Bazley's bounds for two particles in a three-dimensional trap, with inverse-quartic repulsion

Two particles in ℝ³ have H = ½(p₁² + p₂² + r₁² + r₂²) + V in oscillator units, with V = 30/r⁴ at distance r. E is the lowest level with relative angular momentum 0 (as for bosons) and an unexcited centre of mass.

Bounds are rounded outwards (lower ones down, upper ones up). Gaps come from the printed numbers.

Write the state as f(r) times the free exp(−r²/4). On f, H = 3 + K + V, and means ⟨…⟩ have the weight r² exp(−r²/2). Here Krᵏ = k rᵏ − k(k + 1) rᵏ⁻², so Kr² = −6 + 2r². ⟨Krᵏ⟩ = 0 gives ⟨r²⟩ = 3, ⟨r⁴⟩ = 15, ⟨r⁶⟩ = 105 and ⟨r⁸⟩ = 945.

K has eigenfunctions f₀ = 1 and f₁ = 1 − (1/3)r², at 0 and 2, and ⟨f₁²⟩ = ⟨1 − (2/3)r² + (1/9)r⁴⟩ = 1 − 2 + 5/3 = 2/3. If P projects on the first n, Schwarz's inequality gives Bazley's V ≥ P(PV⁻¹P)⁻¹P. K plus this smaller operator is an n × n matrix with all other levels untouched, so its levels are lower bounds. V⁻¹ = r⁴/30 needs
⟨f₀|r⁴|f₀⟩ = ⟨r⁴⟩ = 15
⟨f₀|r⁴|f₁⟩ = ⟨r⁴ − (1/3)r⁶⟩ = 15 − 35 = −20
⟨f₁|r⁴|f₁⟩ = ⟨r⁴ − (2/3)r⁶ + (1/9)r⁸⟩ = 15 − 70 + 105 = 50.
Normalized, V⁻¹ ≈ [[0.5000, −0.8165], [−0.8165, 2.500]], which is inverted before rounding.
n = 1 gives the level 30/15 ≈ 2.000, but f₁ stays at 2, so only E − 3 ≥ 2.
For n = 2, inverting and adding K gives [[4.286, 1.400], [1.400, 2.857]], with lowest eigenvalue 3.5715 − √(0.7145² + 1.400²) ≈ 2.000 < 4, so E − 3 ≥ 1.999.

Against the weight's r², ⟨r⁻⁴⟩ diverges, so first-order theory gives no upper bound. Here are the bounds on E − 3, with gaps relative to V's shift of this level, about 2.09.
n | lower | below the final upper bound
1 | 2.000 | 4.5%
2 | 2.000 | 4.5%
4 | 2.053 | 1.9%
8 | 2.0896 | 0.18%
16 | 2.093229 | 0.0040%
32 | 2.093292 | 0.0010%
The last step divides the gap by 0.0040/0.0010 ≈ 4.0. Inner projections and Rayleigh–Ritz on 24 powers of r, odd ones included and the trial ones starting at r (0.24 s), give 2.093313476 ≤ E − 3 ≤ 2.093313535. Altogether 5.093313476 ≤ E ≤ 5.093313535.